The best order of 7 unequal inverse-square repellers on a ring

7 classical particles move on a circle of radius 1: 2 of kind A (charge q = 1), 3 of kind B (charge q = 2), 1 of kind C (charge q = 6) and 1 of kind D (charge q = 9). A pair at chord distance r adds qq′/r². Find the order in the ground state, and enclose its energy E₀.

Bounds, including the cost of other orders, are rounded outwards (lower ones down, upper ones up), and the closest rival's energy down and its slack up. Percentages come from the printed bounds.

Clusters first. Each pair is best off diametrically opposite, which gives AA 1 × 0.25, AB 6 × 0.5, AC 2 × 1.5, AD 2 × 2.25, BB 3 × 1, BC 3 × 3, BD 3 × 4.5, CD 1 × 13.5. So E₀ ≥ 49.75. The sum of a triple's three such pair energies has the minimum (certified as below) AAB 1.640 (×3), AAC 4.000 (×1), AAD 5.693 (×1), ABB 2.618 (×6), ABC 6.204 (×6), ABD 8.770 (×6), ACD 20.250 (×2), BBB 4.000 (×1), BBC 9.000 (×3), BBD 12.541 (×3), BCD 26.268 (×3). Each pair lies in 5 triples, and dividing the total by 5 gives E₀ ≥ 61.61. The 35 clusters of 4, divided by 10, give 73.03. The 21 clusters of 5, divided by 10, give 84.70.

In a fixed cyclic order a pair's angle θ stays between 0 and 2π, and with r = 2 sin(θ/2) its energy has a second derivative of at least (1/8)qq′. Under shifts δ with Σqδ = 0, the pairs' Taylor terms ½ × (1/8)qq′(δ − δ′)² add up to (23/16)Σqδ², as Σq = 23. So trial angles with net torques G (per radian) bound their whole order by E ≥ E_trial − Σ (4/23)G²/q. Take ABBCBAD at 0, 37.3, 81.1, 141.7, 202.7, 240.7, 300.7 degrees. For each later particle, a row gives the distance, the pair energy and the torque on that particle, each calculated from the angles.
A₁ | 0.64, 4.88934, 14.4866 | 1.3, 1.18303, 1.3827 | 1.889, 1.68088, 0.5837 | 1.961, 0.52015, −0.1044 | 1.726, 0.33571, −0.1966 | 0.989, 9.19386, −16.1513
B₂ | 0.746, 7.18804, 17.8808 | 1.58, 4.80504, 3.7272 | 1.984, 1.01641, 0.1302 | 1.958, 0.52144, −0.108 | 1.493, 8.0722, −7.1921
B₃ | 1.009, 11.78559, 20.1686 | 1.746, 1.31235, 0.7334 | 1.968, 0.51619, 0.0929 | 1.882, 5.08327, −1.8301
C₄ | 1.015, 11.64618, 19.7713 | 1.521, 2.59418, 2.2156 | 1.967, 13.96373, 2.588
B₅ | 0.651, 4.71722, 13.6998 | 1.509, 7.90047, 6.8678
A₆ | 1, 9, 15.5885
particle | G | slack
A₁ | −0.0007 | 8.5×10⁻⁸
B₂ | 0.0485 | 0.00020
B₃ | 0.0987 | 0.00085
C₄ | −0.0954 | 0.00026
B₅ | −0.0371 | 0.00012
A₆ | 0.1152 | 0.0023
D₇ | −0.1292 | 0.00032
The rows' pair energies sum to 17.80297 + 21.60313 + 18.6974 + 28.20409 + 12.61769 + 9. The minimum for ABBCBAD is therefore in [107.9212, 107.9253].

trial for ABBCBAD | lower | upper | gap/E₀
equal spacing | −90 | 115 | 190%
equilibrium rounded to 5° | 94 | 109 | 14%
equilibrium rounded to 1° | 107.838 | 107.932 | 0.087%
equilibrium rounded to 0.1° | 107.9212 | 107.9253 | 0.0038%
Measured from the final upper bound, the cluster bounds leave 54%, 43%, 32% and 22%.

The closest rival, ABBCABD, taken at 0, 37.3, 81.1, 141.5, 193.5, 231.2, 300.7, has the torques 0.019, 0.061, −0.048, 0.081, −0.022, −0.005, −0.086, so it can't go below its energy less its slack, 108.073 − 0.002 = 108.071. Certifying all 30 orders (up to rotation and reflection) at their equilibria, in interval arithmetic, took 0.05 s. The table has the lowest 14 and the highest two.
rank | order | spacings, each to the nearest degree | E, at least
1 | ABBCBAD | 37, 44, 61, 61, 38, 60, 59 | 107.9251
2 | ABBCABD | 37, 44, 60, 52, 38, 69, 59 | 108.073
3 | ABACBBD | 37, 37, 51, 61, 45, 70, 59 | 108.090
4 | ABBDABC | 37, 44, 69, 60, 38, 61, 51 | 108.112
5 | AACBBBD | 31, 52, 60, 44, 44, 69, 60 | 108.175
6 | ABBDBAC | 37, 44, 69, 69, 38, 52, 51 | 108.267
7 | ABBBCAD | 37, 43, 43, 60, 55, 62, 59 | 108.304
8 | ABCBABD | 38, 61, 60, 36, 36, 69, 60 | 108.400
9 | AABCBBD | 30, 36, 60, 61, 45, 70, 58 | 108.455
10 | ABBBDAC | 36, 43, 44, 69, 62, 55, 51 | 108.500
11 | ABBACBD | 37, 43, 36, 51, 62, 71, 59 | 108.511
12 | ABCABDB | 36, 60, 52, 38, 69, 69, 36 | 108.551
13 | AABDBBC | 30, 36, 69, 70, 45, 61, 51 | 108.681
14 | ABBCADB | 36, 43, 60, 55, 62, 68, 36 | 108.844
29 | AABBCDB | 28, 34, 43, 60, 92, 68, 35 | 111.27
30 | AABBDCB | 28, 34, 43, 68, 92, 59, 35 | 111.33
The first equilibrium's energy is at most 107.9252. So 107.9251 ≤ E₀ ≤ 107.9252, and the ground state is ABBCBAD. Any inequivalent order costs at least 0.14 more, about 0.13% of E₀.